A two-dimensional donor with Rashba coupling, in a Zeeman field

In effective atomic units, H = ½p² + 0.25(σ_xp_y − σ_yp_x) − 0.25σ_z − 1/r, with Pauli matrices σ. Enclose E, the lowest level with J_z = L_z + σ_z/2 = 3/2, in the 2D continuum.

Bounds, including intermediate ones, are rounded outwards (lower ones down, upper ones up), and each ε up to which W ≥ 0 is proved is rounded down. Gaps and percentages come from the printed numbers.

Without the attraction, H₀ has the lowest band ½p² − √((0.25p_y)² + (0.25p_x)² + 0.25²). At its minimum the spin lies along the field, and the energy is E₀ = −0.25.

Absorbing the coupling into a matrix gauge field costs at most (0.0625 + 0.0625)/2, so the diamagnetic inequality gives E ≥ −2 − 0.0625 − 0.25 = −2.3125. Giving 0.4p² to the attraction puts its lowest level in this sector, n = 3/2, at −(2/9)/0.8. Then the band of H₀ − 0.4p² starts at −0.25²/0.4 − 0.2·0.25²/0.125 = −0.25625. Together, E ≥ −0.5341. From above, the trial function r e^(−λr) with n, m, spin = 3/2, 1, ↑ has ⟨H⟩ = 0.5λ² − (2/3)λ − 0.25, and λ = 0.67 gives E ≤ −0.4722.

To prove E ≥ ε, show that H − ε has no negative eigenvalue. For a share t of the kinetic energy, write H − ε = [t(p² + λ²)/2 − 1/r] + W. The bracket is diagonal in the Sturmians, which are Coulomb functions with the common exponent λ and ⟨1/r⟩ = 1. Its entries are tλn − 1, with n = radial nodes + |m| + ½, so only the first few are negative. If W ≥ 0, then W ≥ WP(PWP)⁻¹PW for any projector P (Aronszajn), and with P on a few Sturmians that leaves a finite matrix. For one function φ, with w = ⟨s, Wφ⟩ on each Sturmian s, the determinant changes sign, so that one negative eigenvalue is lifted, if ⟨φ, Wφ⟩ + Σw²/(tλn − 1) < 0. Sturmians left out of a table have w = 0.

Take t = 0.801, λ = 0.8 and ε = −0.5132. Then the band of H₀ − 0.4005p² starts at −0.25²/0.398 − 0.199·0.25²/0.125 ≥ −0.25654. That is at least ε + tλ²/2 = −0.25688, so W ≥ 0. For the single Sturmian φ with n, m, spin = 3/2, 1, ↑,
  Wφ = [0.2388/r + 0.1932 + 0.25(σ_xp_y − σ_yp_x) − 0.25σ_z]φ.
The table has each operator's element between s and φ at λ = 1. By scaling, w is their sum with the weights 0.1932/0.8 = 0.2415, 0.25 and −0.25/0.8 = −0.3125, plus 0.2388 for s = φ.
s (n, m, spin) | overlap | σ_xp_y − σ_yp_x | σ_z | w | tλn − 1 | w²/(tλn − 1)
3/2, 1, ↑ | 3/2 | 0 | 3/2 | 0.1323 | −0.0388 | −0.4511
5/2, 1, ↑ | −√3/2 | 0 | −√3/2 | 0.06149 | 0.602 | 0.006281
5/2, 2, ↓ | 0 | √3 | 0 | 0.4330 | 0.602 | 0.3114
The last column and ⟨φ, Wφ⟩ = 0.1323 add up to −0.0011 < 0. That lifts the bracket's only negative entry, so E ≥ −0.5132.

A mixture φ = Σ c·s does better, at t = 0.64, λ = 0.9 and ε = −0.51. Then the band of H₀ − 0.32p² starts at −0.25. That covers ε + tλ²/2 = −0.2508. With ⟨X⟩ for ⟨s, Xφ⟩ at λ = 0.9,
  w = ⟨s, Wφ⟩ = 0.324·n·c + 0.105⟨1⟩ + 0.25⟨σ_xp_y − σ_yp_x⟩ − 0.25⟨σ_z⟩.
s (n, m, spin) | c | ⟨1⟩ | ⟨σ_xp_y − σ_yp_x⟩ | ⟨σ_z⟩ | w | tλn − 1 | w²/(tλn − 1)
3/2, 1, ↑ | 15 | 26.9245 | −5.19615 | 26.9245 | 2.0869 | −0.136 | −32.023
5/2, 1, ↑ | −2 | −19.989 | 0 | −19.989 | 1.2784 | 0.44 | 3.7143
5/2, 2, ↓ | −3 | −8.3333 | 25.981 | 8.3333 | 1.1069 | 0.44 | 2.7846
7/2, 1, ↑ | 0 | 3.14270 | 2.12132 | 3.14270 | 0.074639 | 1.016 | 0.00548
7/2, 2, ↓ | 0 | 3.72678 | −4.47214 | −3.72678 | 0.20497 | 1.016 | 0.0414
Here Σ cw = 25.43 and the last column sums to −25.48. Their total is negative, so E ≥ −0.51.

Now P takes all Sturmians with n ≤ N. The upper bound is Rayleigh–Ritz's in the same shells, with its own λ, and both are checked in interval arithmetic.
N | functions | λ | t | lower | upper | gap/binding | seconds, given λ
3/2 | 1 | 0.8 | 0.801 | −0.5132 | −0.472 | 0.16 | 0.01
5/2 | 3 | 0.9 | 0.64 | −0.5093249 | −0.509305 | 7.7e-5 | 0.008
7/2 | 5 | 0.9 | 0.64 | −0.5093186799 | −0.5093186748 | 2.0e-8 | 0.009
The binding energy obeys 0.2593186748 ≤ E₀ − E ≤ 0.2593186799, and relative gaps use its lower end. The earlier lower bounds fall short of the best upper one by 695% (diamagnetic inequality), 9.6% (shared kinetic energy), 1.5% (one-function projection) and 0.26% (mixture).

Perturbation theory from −2/9 adds −0.25 at first order, and −0.125 (|m| = 2) at second order. Its total, −0.5972, is below the best lower bound by 34% of the binding energy.

At N = 5/2 and λ = 0.9, a small t leaves more Sturmians with tλn < 1, and a large t makes W ≥ 0 fail sooner:
t | 1/(tλ) | W ≥ 0 is proved up to ε = | lower
0.06 | 18.5 | −0.2743 | none found
0.2 | 5.56 | −0.3310 | none found
0.4 | 2.78 | −0.4120 | −0.50945
0.64 | 1.74 | −0.5092 | −0.5093249
0.81 | 1.37 | −0.5876 | −0.5876

The best Ritz function's moments (uncertified), with the first trial's in brackets, are ⟨1/r⟩ ≈ 0.490 (0.447), ⟨r⟩ ≈ 2.68 (2.99), ⟨σ_xp_y − σ_yp_x⟩ ≈ −0.308 (0) and ⟨σ_z⟩ ≈ 0.904 (1.00). The weights of abs(m) = 1 and 2 are 0.9518 and 0.0482.

Other levels, bounded the same way:
sector | level | lower | upper | level − E ≥ | ≤
J_z = 1/2 | 1 | −2.30261 | −2.30260 | −1.79330 | −1.79328
J_z = −1/2 | 1 | −1.82568 | −1.82567 | −1.31637 | −1.31635
J_z = −3/2 | 1 | −0.36584 | −0.36583 | 0.14347 | 0.14349

The sector's lowest level of H + gσ_z is concave in g, and its slope is the mean ⟨σ_z⟩. So the chords between lower bounds at ±g and E ≤ −0.5093186748 enclose that mean.
g | lower at g | lower at −g | mean ≥ | ≤
0.07 | −0.4474655500 | −0.5735821300 | 0.883 | 0.919
0.007 | −0.5030051224 | −0.5156557470 | 0.9019 | 0.9053
0.0008 | −0.5085959192 | −0.5100417475 | 0.90344 | 0.90385